Quantum energy of a crystal with the L1₂ structure at T = 1/4

An infinite crystal has lattice vectors (2, 0, 0), (0, 2, 0) and (0, 0, 2), with A of mass 1 at (0, 0, 0) and B of mass 3 at (0, 1, 1), (1, 0, 1), (1, 1, 0). Each pair along a unit vector n has energy ½κ(n·(u − u′))² in its displacements, with κ = 1 at distance √2 and κ = 1 at distance 2. With ħ and Boltzmann's constant 1, bound W, the excess of the quantum over the classical mean energy per mode.

Bounds are rounded outwards (lower ones down, upper ones up), and the gaps between them come from the printed numbers.

W is the mean of g = T(y coth y − 1), y = 2√x, over the eigenvalues x = ω² of D, the matrix of force constants with each row divided by the mass of its site. As a sum of 2Tx/(x + ν²) over Matsubara frequencies ν, g(x) has derivatives of alternating sign. Since (a − b)² ≤ 2a² + 2b² for each spring, x is at most twice the highest ω² of one atom with the rest clamped, so x ≤ 12.

Site A has twelve springs of 1 to mass 3 and six springs of 1 to mass 1, so its own block of D has eigenvalues 6, 6, 6 and it adds to tr D² 3×6² + 12×1/3 + 6×1 = 118.
Each of the three sites B has 14 springs of 1 to mass 3 and four springs of 1 to mass 1, so its own block of D has eigenvalues 2, 2, 2 and it adds to tr D² 3×2² + 14×1/9 + 4×1/3 = 134/9.

For k = 0, 1, …, the moments mₖ = ⟨xᵏ⟩ begin 1, 3, 122/9, 2147/27, 43135/81, 1848323/486, 9107239/324. The means of (12 − x)xᵏ begin 9, 202/9, 2245/27, 34157/81, 1257397/486, 1893115/108.

A Gauss, Radau or Lobatto rule replaces the spectrum by a few weighted nodes with the same moments up to order K, fixing none, one or both ends of x's range as nodes. The others are the roots of a polynomial that is orthogonal under the weight which vanishes at those ends. The rule integrates a Hermite interpolant of g, whose remainder has one sign, so rules with a node at 0 give lower bounds and the others upper bounds.
K = 1: Lobatto gives (3/4) g(0) + (1/4) g(12), so W ≥ 0.370.
   Gauss gives g(3), so W ≤ 0.618.
K = 2: Radau gives (41/122) g(0) + (81/122) g(122/27), so W ≥ 0.539.
   Radau gives (729/770) g(202/81) + (41/770) g(12) ≈ 0.514 + 0.079, so W ≤ 0.593.
K = 3: Lobatto gives 0.24512 g(0) + 0.73035 g(2245/606) + 0.024529 g(12) ≈ 0 + 0.521 + 0.036, so W ≥ 0.557.
   Gauss, from the roots of 369x² − 3147x + 4439, gives 0.7548 g(1.784) + 0.2452 g(6.745) ≈ 0.3202 + 0.2571, so W ≤ 0.578.
K = 4: Radau, from the roots of 39951x² − 378843x + 652861, gives 0.08867 g(0) + 0.72223 g(2.2637) + 0.1891 g(7.219) ≈ 0 + 0.36541 + 0.20677, so W ≥ 0.5721.
   Radau, from the roots of 178299x² − 1406247x + 1859689, gives 0.71542 g(1.6805) + 0.27915 g(6.2065) + 0.0054307 g(12) ≈ 0.2901 + 0.2780 + 0.0080, so W ≤ 0.5761.
K = 5: Lobatto, from the roots of x² − 9.0185x + 14.622, gives 0.070270 g(0) + 0.71633 g(2.1194) + 0.21153 g(6.8991) + 0.0018742 g(12) ≈ 0 + 0.3454 + 0.2249 + 0.0028, so W ≥ 0.5731.
   Gauss, from the roots of 3126060x³ − 39105711x² + 131783013x − 113829061, gives 0.51600 g(1.3386) + 0.34058 g(3.5868) + 0.143417 g(7.58420) ≈ 0.17539 + 0.23770 + 0.16163, so W ≤ 0.5748.

Gaps are relative to the last row's midpoint, W ≈ 0.574, and some odd K are skipped.
K | W ≥ | W ≤ | gap/W
6 | 0.57410 | 0.57457 | 0.082%
7 | 0.57418 | 0.57437 | 0.033%
8 | 0.574295 | 0.574348 | 0.0092%
10 | 0.5743179 | 0.5743246 | 0.0012%
12 | 0.57432050 | 0.57432128 | 0.00014%
These rules and 12 exact moments took 2 s. The Wigner–Kirkwood series begins 1 − 488/405 + 68704/25515 − 552128/76545 ≈ −4.725, with growing terms. Over a range of T, K = 8 gives:
T | W ≥ | W ≤
1 | 0.233429 | 0.233430
1/2 | 0.400535 | 0.400537
1/4 | 0.574295 | 0.574348
1/8 | 0.69152 | 0.69239
1/16 | 0.7527 | 0.7548

Taking diagonal elements on B alone, with moments 1, 2, 134/27, 1274/81, 16069/243, 260461/729, …, bounds its kinetic energy per coordinate: 0.34847666 ≤ ⟨p²/2m⟩ ≤ 0.34847690, where classically it is 1/8.